A two-dimensional donor in a disc with a magnetic field and a flux line: hypervirial bounds

In effective atomic units, H = ½(−i∇ + A)² − 1/r acts in the 2D continuum region r < 3, with ψ = 0 at r = 3. The vector potential A_φ = 0.25r + 0.5/r describes a uniform field B = 0.5 and a line of 0.5 flux quanta at the centre. States go as e^(imφ). The wave function is regular at r = 0. Use moments of the density to locate E, the lowest level with m = −2, and its force on the wall at r = R = 3, meaning −∂E/∂R at fixed potential. Levels are counted within that sector.

Bounds, including intermediate ones, are rounded outwards (lower ones down, upper ones up). Gaps come from the printed numbers.

Here ½(m/r + A_φ)² = 1.125/r² − 0.375 + 0.03125r², so the kinetic energy has angular momentum 3/2. With r = 3x and e = 18E, u = √r × (radial function) obeys −u″ + Qu = eu, where Q = 2/x² − 6/x − 27/4 + (81/16)x². Let ∫u² dx = 1 and w = u′(1)². For g(0) = 0, the commutator with g∂ + ∂g gives ⟨Dg⟩ = g(1)w, where Dg = ½g‴ + 2(e − Q)g′ − Q′g. So
  g = x: w = 2e + 6⟨1/x⟩ + 27/2 − (81/4)⟨x²⟩
  g = x²: w = 4e⟨x⟩ − 4⟨1/x⟩ + 18 + 27⟨x⟩ − (243/8)⟨x³⟩
  g = x³: w = 6e⟨x²⟩ − 5 + 30⟨x⟩ + (81/2)⟨x²⟩ − (81/2)⟨x⁴⟩
  g = x⁴: w = 8e⟨x³⟩ + 42⟨x²⟩ + 54⟨x³⟩ − (405/8)⟨x⁵⟩
  g = x⁵: w = 10e⟨x⁴⟩ + 14⟨x²⟩ + 54⟨x³⟩ + (135/2)⟨x⁴⟩ − (243/4)⟨x⁶⟩
  g = x⁶: w = 12e⟨x⁵⟩ + 40⟨x³⟩ + 66⟨x⁴⟩ + 81⟨x⁵⟩ − (567/8)⟨x⁷⟩
  g = x⁷: w = 14e⟨x⁶⟩ + 81⟨x⁴⟩ + 78⟨x⁵⟩ + (189/2)⟨x⁶⟩ − 81⟨x⁸⟩
If Dg > 0 inside and g(1) ≤ 0, the two sides have opposite signs, so no level has that e. Dg is linear in e, so checking two energies excludes all between. The windows below are placed knowing the levels, from local-energy bounds.

The terms −0.375 + 0.03125r² are at least −0.375. Removing the wall at r = 3 lowers every level, to the Coulomb level n = 3/2 + 1/2 = 2, so E ≥ −1²/(2·2²) − 0.375 = −0.5000. The search therefore starts at e = −9.

g = x − 2x² + x³ has g(1) = 0 and
  x·Dg = e(2x − 8x² + 6x³) + 14 − (55/2)x − 24x² + (81/4)x³ + (243/4)x⁴ − (81/2)x⁵.
At e = −9 that is 14 − (91/2)x + 48x² − (135/4)x³ + (243/4)x⁴ − (81/2)x⁵, which stays above 1.3 on 0 < x < 1, coming closest near x = 0.57.
At e = −6 that is 14 − (79/2)x + 24x² − (63/4)x³ + (243/4)x⁴ − (81/2)x⁵, which stays above 0.24 on 0 < x < 1, coming closest near x = 0.62.
This excludes −9 ≤ e ≤ −6.

g = x − 2x² + x⁴ has g(1) = 0 and
  x·Dg = e(2x − 8x² + 8x⁴) + 14 − (45/2)x − 54x² + (87/4)x³ + (459/4)x⁴ − (405/8)x⁶.
At e = −6 that is 14 − (69/2)x − 6x² + (87/4)x³ + (267/4)x⁴ − (405/8)x⁶, which stays above 1.3 on 0 < x < 1, coming closest near x = 0.50.
At e = −4 that is 14 − (61/2)x − 22x² + (87/4)x³ + (331/4)x⁴ − (405/8)x⁶, which stays above 0.29 on 0 < x < 1, coming closest near x = 0.52.
This excludes −6 ≤ e ≤ −4.

g = 2x + 3x² − 22x³ + 20x⁴ − 3x⁶ has g(1) = 0 and
  x·Dg = e(4x + 12x² − 132x³ + 160x⁴ − 36x⁶) + 191x − 579x² − (183/2)x³ + (6951/8)x⁴ + 693x⁵ − (2511/2)x⁶ + (1701/8)x⁸.
At e = −4 that is 175x − 627x² + (873/2)x³ + (1831/8)x⁴ + 693x⁵ − (2223/2)x⁶ + (1701/8)x⁸, which stays above 7.4x on 0 < x < 1, coming closest near x = 1.
At e = −2 that is 183x − 603x² + (345/2)x³ + (4391/8)x⁴ + 693x⁵ − (2367/2)x⁶ + (1701/8)x⁸, which stays above x on 0 < x < 1, coming closest near x = 0.51.
This excludes −4 ≤ e ≤ −2.

g = 3x + 4x² − 318x³ + 1367x⁴ − 2249x⁵ + 1629x⁶ − 436x⁷ has g(1) = 0 and
  x·Dg = e(6x + 16x² − 1908x³ + 10936x⁴ − 22490x⁵ + 19548x⁶ − 6104x⁷) + 2 + (3405/2)x − 9432x² + (51953/4)x³ + (34821/2)x⁴ − (133461/2)x⁵ + (229893/8)x⁶ + (381699/4)x⁷ − (923643/8)x⁸ + 35316x⁹.
At e = 15 that is 2 + (3585/2)x − 9192x² − (62527/4)x³ + (362901/2)x⁴ − (808161/2)x⁵ + (2575653/8)x⁶ + (15459/4)x⁷ − (923643/8)x⁸ + 35316x⁹, which stays above 1.9 on 0 < x < 1, coming closest near x = 0.
At e = 18 that is 2 + (3621/2)x − 9144x² − (85423/4)x³ + (428517/2)x⁴ − (943101/2)x⁵ + (3044805/8)x⁶ − (57789/4)x⁷ − (923643/8)x⁸ + 35316x⁹, which stays above 1.7 on 0 < x < 1, coming closest near x = 0.74.
This excludes 15 ≤ e ≤ 18.

Local-energy bounds show that the lowest level is the only one between e = −2 and 15, with the next Δ ≈ 36.7 higher. For each degree of g, linear programs extend chains of excluded windows inwards from those two values until the steps become small, each aimed part of the way to the known level and checked exactly. On what is left, any g with g(1) = 1 puts w between the extremes of Dg.
degree | new windows | e ≥ | e ≤ | gap/Δ | w ≥ | w ≤ | seconds
4 | 0 | −2 | 15 | 0.46 | 15 | 51 | 0.06
6 | 2 | −2 | 15 | 0.46 | 17 | 50 | 0.1
8 | 15 | 3.2 | 4.6 | 0.038 | 25.6 | 28.2 | 0.4
10 | 18 | 3.593 | 3.614 | 5.7e-4 | 26.235 | 26.277 | 0.4
12 | 12 | 3.6020 | 3.6051 | 8.4e-5 | 26.2528 | 26.2588 | 0.5
The best of these give 0.20011 ≤ E ≤ 0.20029, and the force w/(2R³) = w/54 lies between 0.48616 and 0.48628.

The eigenfunction has e ≈ 3.60, ⟨1/x⟩ ≈ 2.037, ⟨x⟩ ≈ 0.5504 and ⟨x²⟩ ≈ 0.3295 (uncertified), so the first relation reads w ≈ 7.20 + 12.22 + 13.50 − 6.67 ≈ 26.3.